The order of the low levels of two electrons on charges 5/4 and 1 at R = 2 bohr

Two electrons move in the continuum around fixed point charges: X(1) and X(2) are a distance R apart, where R = 2. In atomic units Ĥ = h₁ + h₂ + 1/r₁₂, with h = −∇²/2 − (5/4)/r_X(1) − 1/r_X(2). Energies omit the Coulomb energy among the centres, (5/4)/2 = 0.625. The point group is C∞v, of whose rotations about the z axis only multiples of 45° are used to sort the states. Levels are numbered 1¹Σ⁺, 2¹Σ⁺, … in each sector. How much of their order can be proved?

Bounds are rounded outwards (lower ones down, upper ones up). Gaps come from the printed numbers.

The states of h below −0.123 are counted by the eigenvalues above 1 of its Birman–Schwinger kernel. Expanding that in 1300 Sturmians, with a bound on the rest, shows that eigenvalue number 31 is at most 0.942, so there are only 30: 10×σ + 6×π + 3×δ + φ. Gaussian orbitals |i⟩ approximate those, and 2×π + 3×σ more allow for correlation. Bounds on their residuals prove h ≥ Σ eᵢ|i⟩⟨i| − 0.123(1 − P), where P projects on all 37. These are the main ones used below, with their radius about the centre of charge, their mean inverse distance from each kind of centre (which shows where they sit) and their e:

orbital | √⟨r²⟩ | ⟨1/r_X(1)⟩ | ⟨1/r_X(2)⟩ | e
1σ | 1.43 | 1.11 | 0.72 | −1.3472
2σ | 1.99 | 0.72 | 0.91 | −0.8509
1π | 2.94 | 0.43 | 0.40 | −0.5299
3σ | 4.07 | 0.37 | 0.31 | −0.4453

Without repulsion a configuration has its bare energy, the sum of its e. A state with an electron outside P is only known to lie above −1.3472 − 0.123 = −1.4702, a ceiling on every bound from these orbitals. Bazley's projection restores part of the repulsion: by Cauchy–Schwarz, 1/r₁₂ is at least the operator that is (Q r₁₂ Q)⁻¹ on a set Q of configurations and 0 elsewhere, so that replacement lowers every level. Here Q holds all 1369 products, and the true Ĥ in the same space gives upper bounds (14 s). Each gap is relative to the level's distance below the one-electron ion at −1.347.

level | leading configuration (uncertified) | its bare energy | lower | upper | gap
1¹Σ⁺ | (1σ)² 90% | −1.3472 − 1.3472 = −2.6944 | −2.085 | −2.059 | 3.7%
1³Σ⁺ | 1σ 2σ 96% | −1.3472 − 0.8509 = −2.1981 | −1.799 | −1.792 | 1.6%
2¹Σ⁺ | 1σ 2σ 67% | −1.3472 − 0.8509 = −2.1981 | −1.626 | −1.598 | 11%
1³Π | 1σ 1π 83% | −1.3472 − 0.5299 = −1.8771 | −1.553 | −1.547 | 3.0%
2³Σ⁺ | 1σ 3σ 84% | −1.3472 − 0.4453 = −1.7925 | −1.539 | −1.535 | 2.1%
1¹Π | 1σ 1π 66% | −1.3472 − 0.5299 = −1.8771 | −1.529 | −1.521 | 4.6%
3¹Σ⁺ | 1σ 3σ 66% | −1.3472 − 0.4453 = −1.7925 | −1.520 | −1.513 | 4.2%

The same calculation puts every other level at −1.473 or above, so exactly 3·1 + 1·2 + 2·3 + 1·6 = 17 states lie lower, counting each level's spin and spatial degeneracy. The proved order is 1¹Σ⁺ < 1³Σ⁺ < 2¹Σ⁺ < 1³Π < 2³Σ⁺ < 1¹Π < 3¹Σ⁺. Repulsion puts 2³Σ⁺ below 1¹Π, although 1σ 3σ starts 0.0846 above 1σ 1π.

Separate Temple–Lehmann bounds with correlated Gaussians narrow 1¹Σ⁺ to [−2.06315725, −2.06315239], 1³Σ⁺ to [−1.7930511, −1.7930373], 2¹Σ⁺ to [−1.60422, −1.60380] and 1³Π to [−1.549045, −1.548886].

Where one configuration makes up at least half of both a triplet and a singlet of the same symmetry, the best of these enclosures test Hund's rule. The means are those of the pure configuration in each spin:

configuration | levels | ⟨r₁₂⟩ | ⟨1/r₁₂⟩ | singlet − triplet | lower level
1σ 2σ | 1³Σ⁺, 2¹Σ⁺ | 2.68, 1.89 | 0.429, 0.734 | [0.1888173, 0.1892511] | triplet
1σ 1π | 1³Π, 1¹Π | 3.17, 2.86 | 0.372, 0.456 | [0.019886, 0.028045] | triplet
1σ 3σ | 2³Σ⁺, 3¹Σ⁺ | 4.01, 3.93 | 0.290, 0.350 | [0.015, 0.026] | triplet